An organic radical with 15 nuclei, in a field

An electron spin 1/2 has H = 100 Sᶻ + Σ A S·I (model values, MHz) with 1 × ²H (I = 1, A = 60), 6 × ¹H (I = 1/2, A = 40), 4 × ¹³C (I = 1/2, A = 2) and 4 × ²H (I = 1, A = −8). Bound the lowest energy E at M = Sᶻ + Σ Iᶻ = −15/2, −1/2 and 15/2.

Bounds are rounded outwards (lower ones down, upper ones up), and the pieces' minima and the coefficients in Hψ/ψ are rounded down. Gains and percentages come from the printed bounds.

A star of bonds has no sign problem, so by Perron–Frobenius each group's total spin K is maximal in the lowest state, K = (1, 3, 2, 4). Give each a piece A S·K + βSᶻ − μm, with m = Sᶻ + Kᶻ. These sum to H − μM if Σβ = 100 + 3μ, and then E ≥ μM + the sum of their minima. Their lower Breit–Rabi levels are −A/4 − μm − ½√(A²(K+½)² + 2Aβm + β²), or AK/2 ± β/2 − μm in the stretched states m = ±(K+½). With μ = 0, β = (76, 22, 2, 0) gives E ≥ −82.890 − 88.237 − 3.702 − 16.000 = −190.829 at every M.

Barta's bound is E ≥ min Hψ/ψ for any ψ > 0, with the off-diagonal elements made negative. View a group as 2K qubits with n up, and take ψ = Π zⁿ. To the diagonal energy, flip-flops add −Σ|A|z(2K − n)/2 with the electron up, and −Σ|A|n/(2z) with it down.

M = −15/2. The basis state Sᶻ = −1/2, Kᶻ = (1, −2, −2, −4) gives E ≤ −(100 + 60×1 − 40×2 − 2×2 + 8×4)/2 = −54. With μ = −11 the minima are:
  A = 60, β = 35.2, at m = −1/2: −15 − 5.5 − ½√(90² − 2112 + 35.2²) ≥ −63.006
  A = 40, β = 72.9, at m = −3/2: −10 − 16.5 − ½√(140² − 8748 + 72.9²) ≥ −90.074
  A = 2, β = −6.6, at m = −5/2 (stretched): 2 + 3.3 − 27.5 ≥ −22.200
  A = −8, β = −34.5, at m = −7/2: 2 − 38.5 − ½√(36² − 1932 + 34.5²) ≥ −48.272
So E ≥ −63.006 − 90.074 − 22.200 − 48.272 + 82.5 = −141.052. With z = (0.99, 0.5, 0.017, 0.062), Hψ/ψ is at least:
  electron up, Σn = 2: −147.452 + 59.7n₁ + 30n₂ + 1.017n₃ − 3.752n₄, least at (0, 0, 0, 2): −154.956
  electron down, Σn = 3: 26 − 60.304n₁ − 60n₂ − 59.824n₃ − 60.517n₄, least at (0, 0, 0, 3): −155.551
So E ≥ −155.551 by Barta. Diagonalizing 29 states certifies [−114.725, −114.724], with ⟨Kᶻ⟩ ≈ (−0.12, −1.32, −2.00, −3.91).

M = −1/2. The basis state Sᶻ = −1/2, Kᶻ = (1, 3, 0, −4) gives E ≤ −(100 + 60×1 + 40×3 + 8×4)/2 = −156. With μ = −1 the minima are:
  A = 60, β = 75, at m = 1/2: −15 + 0.5 − ½√(90² + 4500 + 75²) ≥ −82.000
  A = 40, β = 22, at m = 5/2: −10 + 2.5 − ½√(140² + 4400 + 22²) ≥ −85.737
  A = 2, β = 7, at m = −1/2: −0.5 − 0.5 − ½√(5² − 14 + 7²) ≥ −4.873
  A = −8, β = −7, at m = −9/2 (stretched): −16 + 3.5 − 4.5 ≥ −17.000
So E ≥ −82.000 − 85.737 − 4.873 − 17.000 + 0.5 = −189.11. With z = (1.3, 1.3, 1.1, 1), Hψ/ψ is at least:
  electron up, Σn = 9: −296.4 + 69n₁ + 46n₂ + 2.1n₃, least at (0, 0, 1, 8): −294.3
  electron down, Σn = 10: 26 − 53.077n₁ − 35.385n₂ − 1.91n₃, least at (2, 6, 2, 0): −296.284
So E ≥ −296.284 by Barta. Diagonalizing 191 states certifies [−170.3801, −170.3800], with ⟨Kᶻ⟩ ≈ (0.97, 2.94, 0.001, −3.96).

M = 15/2. The basis state Sᶻ = −1/2, Kᶻ = (1, 3, 2, 2) gives E ≤ −(100 + 60×1 + 40×3 + 2×2 − 8×2)/2 = −134. With μ = 4.3 the minima are:
  A = 60, β = 59, at m = 1/2: −15 − 2.15 − ½√(90² + 3540 + 59²) ≥ −78.634
  A = 40, β = 2, at m = 5/2: −10 − 10.75 − ½√(140² + 400 + 2²) ≥ −91.468
  A = 2, β = 1, at m = 3/2: −0.5 − 6.45 − ½√(5² + 6 + 1²) ≥ −9.779
  A = −8, β = 50.9, at m = 3/2: 2 − 6.45 − ½√(36² − 1221.6 + 50.9²) ≥ −30.263
So E ≥ −78.634 − 91.468 − 9.779 − 30.263 + 32.25 = −177.894. With z = (2.5, 4.2, 100, 27), Hψ/ψ is at least:
  electron up, Σn = 17: −1944 + 105n₁ + 104n₂ + 101n₃ + 104n₄, least at (0, 6, 4, 7): −188
  electron down, Σn = 18: 26 − 42n₁ − 24.762n₂ − 1.01n₃ + 3.851n₄, least at (2, 6, 4, 6): −187.506
So E ≥ −188 by Barta. Diagonalizing 29 states certifies [−152.113, −152.112], with ⟨Kᶻ⟩ ≈ (0.95, 2.90, 2.00, 2.08).

Each bound's distance from the upper end of E's enclosure, relative to that end's gain below the basis state. The last two bounds optimize a log ψ that is quadratic in the n's:
M | gain | pieces | Barta | quadratic, lower | quadratic, upper
−15/2 | 60.724 | 43% | 67% | −114.90 (0.29%) | −114.723 (<0.01%)
−1/2 | 14.38 | 130% | 876% | −174.66 (30%) | −170.3730 (0.049%)
15/2 | 18.112 | 142% | 198% | −154.11 (11%) | −152.080 (0.18%)